Frustrating spins 1/2 on a 9-site fragment of the kagome lattice

All 9 sites have spin s = 1/2. H = Σ J Sᵢ·Sⱼ over 10 bonds:
J = 1 on 1–3, 2–3, 3–4, 3–5, 4–6, 5–7, 6–8, 7–9
J = x on 1–2, 4–5
As x rises from 0, bound the first point x* at which the ground state's total spin changes.

Bounds are rounded outwards (lower ones down, upper ones up), and the intercepts and slopes of the states' lines are rounded up. Percentages come from the printed bounds.

Write H = A + xB. For x ≤ 0, Lieb–Mattis applies to the sublattices {1,2,4,5,8,9} and {3,6,7}, of spins 6×1/2 = 3 and 3×1/2 = 3/2, so S = 3/2. Let E be the lowest energy with S = 3/2, and F that of the other 4 sectors. Certified diagonalization (<0.1 s) gives, at x = 0:
S | multiplets | energy ≥ | slope ⟨B⟩ ≤
1/2 | 42 | −3.118 | 0.053
3/2 | 48 | −3.381 | 0.426
5/2 | 27 | −2.049 | 0.480
7/2 | 8 | −0.591 | 0.501
9/2 | 1 | 1.999 | 0.501

Split B into solvable pieces:
  S₁·S₂ ≥ −(1/2)×(1/2 + 1) = −0.75
  S₄·S₅ ≥ −(1/2)×(1/2 + 1) = −0.75
So B ≥ −0.75 − 0.75 = −1.5. By Weyl, F ≥ −3.118 − 1.5x while E's state at x = 0 gives E ≤ −3.38 + 0.426x, so x* ≥ 0.262/1.926 ≥ 0.136.

E and F are concave, so they lie above their chords and below their states' lines ⟨A⟩ + x⟨B⟩. The spin holds while one of E's lines is under F's chords, and has changed once one of F's lines is under E's chords. A coarse scan first finds the spin changed at x = 1, so start there.
x = 1: E ≥ −3.015 with line −3.284 + 0.271x, and F ≥ −3.413 (S = 1/2) with line −2.79 − 0.622x.
  −3.38 + 0.426x minus F's chord is −0.262 at 0 and 0.459 at 1, so x* ≥ 1×0.262/0.721 ≥ 0.36.
  −2.79 − 0.622x minus E's chord is 0.591 at 0 and −0.397 at 1, so x* ≤ 1×0.591/0.988 ≤ 0.60.
x = 0.5: E ≥ −3.179 with line −3.366 + 0.376x, and F ≥ −3.149 (S = 1/2) with line −3.064 − 0.167x.
  [0, 0.5] is safe: at worst, at 0.5, −3.178 < −3.149.
  −3.366 + 0.376x minus F's chord is −0.029 at 0.5 and 0.423 at 1, so x* ≥ 0.5 + 0.5×0.029/0.452 ≥ 0.532.
  −3.064 − 0.167x minus E's chord is 0.0315 at 0.5 and −0.216 at 1, so x* ≤ 0.5 + 0.5×0.0315/0.2475 ≤ 0.564.
x = 0.58: E ≥ −3.149 with line −3.359 + 0.363x, and F ≥ −3.163 (S = 1/2) with line −3.048 − 0.197x.
  −3.359 + 0.363x minus F's chord is −0.0285 at 0.5 and 0.01454 at 0.58, so x* ≥ 0.5 + 0.08×0.0285/0.04304 ≥ 0.5529.
  −3.048 − 0.197x minus E's chord is 0.0325 at 0.5 and −0.01326 at 0.58, so x* ≤ 0.5 + 0.08×0.0325/0.04576 ≤ 0.5569.
x = 0.555: E ≥ −3.1581 with line −3.3616 + 0.3669x, and F ≥ −3.1582 (S = 1/2) with line −3.0534 − 0.1885x.
  −3.3616 + 0.3669x minus F's chord is −0.02915 at 0.5 and 0.0002295 at 0.555, so x* ≥ 0.5 + 0.055×0.02915/0.0293795 ≥ 0.5545.
  −3.0534 − 0.1885x minus E's chord is 0.0000825 at 0.555 and −0.01373 at 0.58, so x* ≤ 0.555 + 0.025×0.0000825/0.0138125 ≤ 0.5552.

So 0.5545 ≤ x* ≤ 0.5552. The width is 0.13% of the lower end, and Weyl's bound reached 25% of that end. To first order in x, S = 1/2 would cross at (−3.118 + 3.381)/(0.426 − 0.053) ≈ 0.705. Classical spins start to cant near 0.500. Further diagonalization finds a ground state with S = 1/2 at x = 0.557, 1, 1.5, 2, 3, 5 and 10.